The hyperfine ground state of an organic triplet with 10 nuclei

A spin 1, S₁, has H = Σ A S₁·I (model values, MHz) with 2 × ¹⁴N (I = 1, A = 50), 4 × ¹³C (I = 1/2, A = 24), 2 × ¹H (I = 1/2, A = 4) and 2 × ¹H (I = 1/2, A = −20). Bound the lowest energy E₀.

Bounds are rounded outwards (lower ones down, upper ones up), term by term in the sums for δ. Errors come from the printed bounds.

E₀ is at least the sum of the minima of H's parts, and for spins a ≤ b a dot product lies between −a(b+1) and ab. Nucleus by nucleus, E₀ ≥ −2×50×1×(1 + 1) − 4×24×(1/2)×(1 + 1) − 2×4×(1/2)×(1 + 1) − 2×20×1×(1/2) = −324.

Call the groups' total spins S₂ to S₅. A star of bonds has no sign problem, so by Perron–Frobenius the ground state has each at its largest size, K = 2×1 = 2 for S₂, 4×1/2 = 2 for S₃, 2×1/2 = 1 for S₄ and 2×1/2 = 1 for S₅. Lieb–Mattis gives its total spin, S = |2 + 2 + 1 − 1 − 1| = 3. The collinear state gives E₀ ≤ −1×(50×2 + 24×2 + 4×1 + 20×1) = −172, and group by group E₀ ≥ −50×1×(2 + 1) − 24×1×(2 + 1) − 4×1×(1 + 1) − 20×1×1 = −250.

Slice the couplings into nested layers, each with one coupling to a sum of spins S(…):
  26 S₁·S₂ ≥ −26×1×(2 + 1) = −78
  20 S₁·S(2,3) ≥ −20×1×(4 + 1) = −100
  4 S₁·S(2,3,4) ≥ −4×1×(5 + 1) = −24
  −20 S₁·S₅ ≥ −20×1×1 = −20
So E₀ ≥ −222.

The negative couplings give at least −20, and the positive ones can be treated better. Split S₁ into 2 spins 1/2, and minimize each alone. For spin 1/2 and A > 0 the ground state has every group up and the central spin down, mixed with single flip-flops. Its energy is −ΣAK/2 − δ, where the secular equation reads δ = Σ A²K/(2ΣAK + 2δ − A). Here 2ΣAK = 304 and A²K = 50²×2 = 5000, 24²×2 = 1152, 4²×1 = 16. The right side falls with δ, so upper and lower bounds alternate, starting from half the largest A:
  δ ≤ 25 gives δ ≥ 5000/304 + 1152/330 + 16/350 ≥ 16.44 + 3.49 + 0.04 = 19.97
  δ ≥ 19.97 gives δ ≤ 5000/293.94 + 1152/319.94 + 16/339.94 ≤ 17.02 + 3.61 + 0.05 = 20.68
  δ ≤ 20.68 gives δ ≥ 5000/295.36 + 1152/321.36 + 16/341.36 ≥ 16.928 + 3.584 + 0.046 = 20.558
  δ ≥ 20.558 gives δ ≤ 5000/295.116 + 1152/321.116 + 16/341.116 ≤ 16.943 + 3.588 + 0.047 = 20.578
So E₀ ≥ −20 − 2×(304/4 + 20.578) = −213.156.

From above, couple spins of sizes a and b to c (a ⊗ b → c), step by step. In a coupled state Sᵢ acts as gᵢS(X) (projection theorem), with g = 1 at first. Joining X to Y adds the energy G times the product S(X)·S(Y), where G = Σ A gᵢgⱼ over the bonds between them:
  Align S(1,5) to 2: g = 1/2, inner bonds −20×1 = −20.
  Align S(2,3) to 4: g = 1/2.
  S(1,5) with S(2,3), 2 ⊗ 4 → 2: product (6 − 6 − 20)/2 = −10, G = 50×(1/2)×(1/2) + 24×(1/2)×(1/2) = 18.5, energy −185; g scales by (6 − 10)/6 = −2/3 and 5/3.
  S(1,2,3,5) with S₄, 2 ⊗ 1 → 3: product (12 − 6 − 2)/2 = 2, G = 4×(−1/3) = −4/3, energy −8/3.
So E₀ ≤ −20 − 185 − 8/3 = −623/3, with S = 3.

Diagonalizing 55 states certifies −211.77 ≤ E₀ ≤ −211.76 MHz. Measured from the upper end, and relative to the 39.76 that it gains below the collinear state, the errors are 282% for nuclei, 96.2% for groups, 26% for layers, 3.5% for δ and 10% for the coupled state. At total Sᶻ = 3, ⟨Sᶻ⟩ ≈ −0.671 for S₁, 1.597 for S₂, 1.794 for S₃, 0.991 for S₄ and −0.711 for S₅.